Where are the electrons of Cf²⁺?

The californium ion Cf²⁺ has 96 electrons and a fixed nucleus, with H = Σᵢ(−½∇ᵢ² − 98/rᵢ) + W (continuum, nonrelativistic, atomic units), where W sums 1/rᵢⱼ over 4560 pairs. Let n count the electrons within R of the nucleus. Bound ⟨n⟩ in an exact ground state, of energy E, for R = 0.02, 0.069, 0.18, 0.49 and 2.5 bohr.

Bounds are rounded outwards (lower ones down, upper ones up). The gap and percentages come from the printed numbers.

The Hartree–Fock determinant [Rn] 5f¹⁰ ⁵I gives E ≤ −29816. So for any number t, a lower bound L on H + tn gives, in the ground state, t⟨n⟩ ≥ L − E ≥ L + 29816. Smearing the 96 electrons to Gaussians of width s lowers their repulsion, and their difference from a screening charge (charges q shaped like exp(−r²/a²)) has a positive Coulomb energy. Dropping that square gives Onsager's inequality W ≥ Σᵢu(rᵢ) − D, with u(r) = maxₛ[Σq erf(r/√(a² + s²))/r − 1/(√(2π)s)] and D = ΣΣqq′/√(π(a² + a′²)). That leaves independent electrons, whose lowest levels we add up. At t = 0, (q, a) = (3.9, 0.022), (15, 0.08), (38.2, 0.24), (37.5, 0.8) gives D ≤ 11504.56 (the unrounded sum of self-energies near 276, 1122, 2426, 701 and cross terms near 796, 698, 206, 2556, 789, 1935). At a few radii, with one term for each Gaussian and the smeared electron's self-energy last, adding the terms as rounded:

r | best s | u(r) | screened charge 98 − ru
0.01 | 0.011 | 170 + 209 + 179 + 53 − 36 = 575 | 92.3
0.03 | 0.016 | 115 + 198 + 178 + 53 − 25 = 519 | 82.4
0.1 | 0.035 | 39.0 + 134.2 + 168.1 + 52.6 − 11.4 = 382.5 | 59.8
0.3 | 0.082 | 13.0 + 50.0 + 115.3 + 50.3 − 4.9 = 223.7 | 30.9
1 | 0.28 | 3.90 + 15.00 + 38.20 + 33.93 − 1.42 = 89.61 | 8.4
3 | 1.2 | 1.30 + 5.00 + 12.73 + 12.46 − 0.33 = 31.16 | 4.5

Lower bounds on the filled levels of −½∇² − 98/r + u are 1s² −4242.93, 2s² −751.38, 2p⁶ −730.52, 3s² −195.51, 3p⁶ −184.70, 3d¹⁰ −164.04, 4s² −52.26, 4p⁶ −47.06, 4d¹⁰ −37.19, 4f¹⁴ −23.34, 5s² −12.37, 5p⁶ −10.22, 5d¹⁰ −6.35, 6s² −2.52, 6p⁶ −1.96, 5f¹⁰ −1.72, so E ≥ −18780.46 − 11504.56 ≥ −30286. That gap, 470 or 1.6% of the upper bound's size, gets divided by t, so t can't be small, while a large t distorts the atom.

The term tn is a barrier of radius R for t > 0, which bounds the count from below, and a well for t < 0, which bounds it from above. The screening is refitted each time. The table has the best t tried from a round series, and, if that gives information, a smaller and a larger one.

R | t | L | count
0.02 | 1000 | −28417 | ≥ 1.3
0.02 | 2000 | −26744 | ≥ 1.5
0.02 | 5000 | −23194 | ≥ 1.3
0.02 | −1000 | −32359 | ≤ 2.6
0.02 | −2000 | −34673 | ≤ 2.5
0.02 | −5000 | −43829 | ≤ 2.9
0.069 | 200 | −28365 | ≥ 7.2
0.069 | 500 | −25858 | ≥ 7.9
0.069 | 1000 | −22943 | ≥ 6.8
0.069 | −150 | −31862 | ≤ 13.7
0.069 | −300 | −33572 | ≤ 12.6
0.069 | −700 | −38908 | ≤ 13.0
0.18 | 70 | −28376 | ≥ 20.5
0.18 | 150 | −26413 | ≥ 22.6
0.18 | 300 | −23682 | ≥ 20.4
0.18 | −70 | −32395 | ≤ 36.9
0.18 | −150 | −35131 | ≤ 35.5
0.18 | −300 | −41147 | ≤ 37.8
0.49 | 20 | −29100 | ≥ 35.8
0.49 | 50 | −27493 | ≥ 46.4
0.49 | 100 | −25468 | ≥ 43.4
0.49 | −20 | −31528 | ≤ 85.6
0.49 | −50 | −33577 | ≤ 75.3
0.49 | −100 | −37778 | ≤ 79.7
2.5 | 15 | −29038 | ≥ 51.8
2.5 | 30 | −27966 | ≥ 61.6
2.5 | 70 | −25572 | ≥ 60.6
2.5 | −700 | −97483 | ≤ 96.7 (no information)

For the barrier of height 150 and radius 0.18, (q, a) = (3.1, 0.02), (10.8, 0.067), (40.6, 0.26), (39.9, 0.81) gives D ≤ 10046.42 and, per electron, the lower bounds 1s² −4148.82, 2s² −648.21, 2p⁶ −629.43, 3s² −141.02, 3p⁶ −124.30, 3d¹⁰ −89.62, 4s² −42.69, 4p⁶ −37.16, 4d¹⁰ −27.26, 4f¹⁴ −23.81, 5s² −10.52, 5p⁶ −8.46, 5d¹⁰ −5.04, 6s² −2.34, 5f¹⁴ −1.89, 6p² −1.84, so H + tn ≥ −16365.98 − 10046.42 ≥ −26413. Hence ⟨n⟩ ≥ (−26413 + 29816)/150 ≥ 22.6. Keeping the screening of t = 0 would give only 21.4.

For the well of depth 150 and radius 0.18, (q, a) = (4, 0.022), (18.2, 0.087), (33, 0.19), (38.8, 0.67) gives D ≤ 13444.38 and, per electron, the lower bounds 1s² −4335.82, 2s² −849.83, 2p⁶ −827.61, 3s² −273.74, 3p⁶ −268.36, 3d¹⁰ −257.29, 4s² −52.30, 4f¹⁴ −49.13, 4p⁶ −46.68, 4d¹⁰ −37.95, 5s² −10.83, 5p⁶ −8.74, 5d¹⁰ −5.51, 6s² −2.47, 5f¹⁴ −2.07, 6p² −1.99, so H + tn ≥ −21686.60 − 13444.38 ≥ −35131. Hence ⟨n⟩ ≤ (−35131 + 29816)/(−150) ≤ 35.5. Keeping the screening of t = 0 would give only 37.0.

Taking the best rows, and that the count lies between 0 and 96:

R | subshells with ⟨r⟩ < R | determinant's count | certified count | enclosed charge 98 − ⟨n⟩
0.02 | 1s | 2.0 | 1.5 to 2.5 | 95.5 to 96.5
0.069 | 1s 2s 2p | 10.0 | 7.9 to 12.6 | 85.4 to 90.1
0.18 | 1s 2s 2p 3s 3p 3d | 28.2 | 22.6 to 35.5 | 62.5 to 75.4
0.49 | 1s 2s 2p 3s 3p 3d 4s 4p 4d 4f | 60.1 | 46.4 to 75.3 | 22.7 to 51.6
2.5 | 1s 2s 2p 3s 3p 3d 4s 4p 4d 4f 5s 5p 5d 5f 6s 6p | 95.1 | 61.6 to 96.0 | 2.0 to 36.4

The intervals span 50%, 47%, 46%, 48% and 36% of the determinant's counts. On average at most 34.4 electrons lie beyond 2.5 bohr.